Weighted cluster bounds for the pair-hopping model on the Shastry–Sutherland lattice at n = 1

Spin-½ electrons move on an infinite two-dimensional lattice with sites A, B, C and D in each cell. Each cell's bonds, with the far end's cell offset in brackets, are of two types:
  α (sides): A–B, A–C, B–D, C–D, B–A(1,0), D–C(1,0), C–A(0,1), D–B(0,1), with t = 1, W = 2
  β (dimers): A–D, B–C(1,−1), with t = 1.4, W = 3.92
Each site has five bonds.

  H = Σ_bonds [−t T_ij − W P_ij],

with T_ij = Σ_σ (c†_iσ c_jσ + h.c.), n_i = n_i↑ + n_i↓ and P_ij = c†_i↑ c†_i↓ c_j↓ c_j↑ + h.c. There is n = 1 electron per site, and e is the ground-state energy per site. How well do clusters of 2 to 8 sites bound e from below?

Bounds are rounded outwards (lower ones down, upper ones up), and levels are rounded down unless marked “about”. Unless stated otherwise, gaps and percentages come from the printed numbers.

Single bonds. First write H as a sum of two-site operators h.
  α, 8 per cell: h = −T_12 − 2 P_12. Its covalent and even ionic singlets form [[0, −2], [−2, −2]]. With N = 0 to 4 electrons the lowest levels are 0, −1, −1 − √5 ≥ −3.2361, −1 and 0.
  β, 2 per cell: h = −1.4 T_12 − 3.92 P_12. Its covalent and even ionic singlets form [[0, −2.8], [−2.8, −3.92]]. The levels are 0, −1.4, −1.96 − 0.28√149 ≥ −5.3779, −1.4 and 0.
The minima add, so e ≥ [8 × (−3.2361) + 2 × (−5.3779)]/4 ≥ −9.1612.

Upper bounds come from trial states. Uncorrelated sites, filled at random, have energy 0. A BCS state (on-site pair amplitudes up to 0.44) gives e ≤ −3.5832. Separate strips holding 13/15 of the bonds, in matrix-product states of bond dimension 120, give e ≤ −3.5283. A gap is the distance from a lower bound to −3.5832, relative to the energy 3.5832 gained over the uncorrelated sites.

Anderson's clusters. Averaging a ground state over the lattice's symmetries keeps its energy and gives equivalent terms equal means. All sites are equivalent. So if a cluster operator h has the same total coefficient, for each type of term, as one cell of H − μ Σ n_i, then 4e − 4μ = ⟨h⟩, which is at least the lowest level λ of h over all sectors of particle number and Sᶻ. Each bound has its own best μ, and a cluster's means refer to a mixture of the lowest states of h with the right density. The table gives the lower bound on e when each total is shared equally, and when the shares are optimized. Sites are named by position, so B10 is site B of cell (1,0).
row | sites | shape | bonds | largest sector | equal weights | optimized | gap | seconds
(a) | A00 B00 D00 | triangle | 2α 1β | 9 | −5.3282 | −5.3276 | 49% | <0.1
(b) | A00 B00 C00 D00 | two triangles | 4α 1β | 36 | −5.0089 | −4.9924 | 39% | <0.1
(c) | A00 B00 D00 B01 C10 | two triangles | 4α 2β | 100 | −4.9056 | −4.5816 | 28% | 0.1
(d) | A00 B00 C00 D00 B01 | two triangles, one dangling site | 5α 1β | 100 | −4.6469 | −4.5606 | 27% | 0.1
(e) | A00 B00 C00 D00 B01 C10 | three triangles | 6α 2β | 400 | −4.8077 | −4.3507 | 21% | 0.3
(f) | A01 B01 D01 B02 C10 A11 C11 | three triangles, 4-ring | 7α 3β | 1225 | −4.5418 | −4.3915 | 23% | 1
(g) | B01 C10 A11 B11 C11 D11 B12 | three triangles, one dangling site | 7α 2β | 1225 | −4.6418 | −4.2831 | 20% | 1
(h) | A01 B01 D01 B02 C10 A11 C11 D11 | four triangles, 4-ring | 8α 4β | 4900 | −4.4745 | −4.3410 | 21% | 7
(i) | B01 C10 A11 B11 C11 D11 B12 C21 | four triangles | 8α 3β | 4900 | −4.6472 | −4.2223 | 18% | 4
With equal weights (e) and (i) each lose to some smaller cluster. Optimized, (e) with 6 sites beats every equal-weight row. At equal size, optimized (g) beats (f) and (i) beats (h) despite having fewer bonds.

Number the sites as listed, from 1. Row (a) has bonds α 12 23, β 13. Its optimized weights, at μ = 1.035, round to
  h = −8(T_12 + T_23)/2 − 2.8 T_13 − 16(P_12 + P_23)/2 − 7.84 P_13 − 2.571(n_1 + n_3)/2 − 1.569 n_2.
With 0, 1, 2, … electrons the lowest levels are about 0.00, −8.62, −25.450, −19.87, −25.451, −11.25, −8.28. The proved minimum gives e ≥ [−25.4508 + 1.035 × 4]/4 = −5.3277. A separate certificate, not shown, has less rounded coefficients, and its own minimum over all particle numbers gives −5.3276.

Row (d) has bonds α 12 13 24 34 45, β 14. Its optimized weights, at μ = 0.37, round to
  h = −1.98(T_12 + T_13)/2 − 4.13(T_24 + T_34)/2 − 1.89 T_45 − 2.8 T_14 + 0.76(P_12 + P_13)/2 − 11.73(P_24 + P_34)/2 − 5.03 P_45 − 7.84 P_14 − 0.6 n_1 − 0.28(n_2 + n_3)/2 − 0.73 n_4 + 0.13 n_5.
The levels are about 0.00, −5.61, −17.38, −16.83, −19.720, −18.08, −19.725, −16.78, −17.22, −6.44, −2.96. The proved minimum gives e ≥ [−19.7247 + 0.37 × 4]/4 ≥ −4.5612. A separate certificate with less rounded coefficients gives −4.5606.

Row (e) has bonds α 12 13 24 34 45 46, β 14 56. Its optimized weights, at μ = 0, round to
  h = −1.03(T_12 + T_13)/2 − 3.47(T_24 + T_34)/2 − 3.5(T_45 + T_46)/2 − 2.16 T_14 − 0.64 T_56 + 2.8(P_12 + P_13)/2 − 9.17(P_24 + P_34)/2 − 9.63(P_45 + P_46)/2 − 7.71 P_14 − 0.13 P_56 − 0.06 n_1 + 0.16(n_2 + n_3)/2 − 0.26 n_4 + 0.16(n_5 + n_6)/2.
The levels are about 0.00, −4.56, −15.06, −14.86, −17.07, −16.34, −17.403, −15.95, −16.53, −13.93, −13.99, −3.65, 0.00. The proved minimum gives e ≥ −17.4026/4 ≥ −4.3507.

Row (i) has bonds α 13 23 34 35 46 56 67 68, β 12 36 78. In its certificate, at μ = 0, h is the sum over rows of the coefficient times the average of the operators.
operators | equal share | mean at equal shares (uncertified) | optimized coefficient, rounded
T_ij on α bonds, total −8:
  T_13, T_23, T_67, T_68 | 1/2 | 0.45 | −3.68
  T_34, T_35, T_46, T_56 | 1/2 | 0.63 | −4.32
T_ij on β bonds, total −2.8:
  T_12, T_78 | 2/3 | 1.26 | −0.63
  T_36 | 1/3 | 0.38 | −2.17
P_ij on α bonds, total −16:
  P_13, P_23, P_67, P_68 | 1/2 | 0.35 | −9.62
  P_34, P_35, P_46, P_56 | 1/2 | 0.52 | −6.38
P_ij on β bonds, total −7.84:
  P_12, P_78 | 2/3 | 0.70 | 0.21
  P_36 | 1/3 | 0.38 | −8.05
n_i, total 0:
  n_1, n_2, n_7, n_8 | 1/2 | 0.96 | 0.36
  n_3, n_6 | 1/4 | 0.94 | −0.53
  n_4, n_5 | 1/4 | 1.14 | 0.17
The levels are about 0.00, −4.02, −13.35, −13.68, −15.83, −15.50, −16.78, −16.00, −16.889, −15.83, −16.26, −14.80, −14.87, −11.96, −11.74, −2.52, 0.00. The proved minimum gives e ≥ −16.8889/4 ≥ −4.2223. Equal weights let ⟨T_12⟩ exceed ⟨T_36⟩ by 0.88, and the optimum brings both to about 0.70.

Reweighting (i) gains 0.4249, or 40% of its gap at equal weights. By the unrounded bounds of separate runs, reweighting only P_ij gives 69% of that gain, only T_ij gives 33% and only n_i gives 4%. Reweighting all but P_ij gives 35%, all but T_ij gives 70% and all but n_i gives 99%.

The gap 0.6391 of (i) splits among the terms of H by the difference of their uncertified means:
term | coefficient per site | mean in the bound | in the best trial state | part of the gap
T_ij on α bonds | −2 | 0.4148 | 0.3438 | 0.142
T_ij on β bonds | −0.7 | 0.7014 | 0.6342 | 0.047
P_ij on α bonds | −4 | 0.4556 | 0.3997 | 0.224
P_ij on β bonds | −1.96 | 0.5506 | 0.4352 | 0.226

Result: −4.2223 ≤ e ≤ −3.5832, a gap of 18%. The lower bound comes from row (i), as worked above.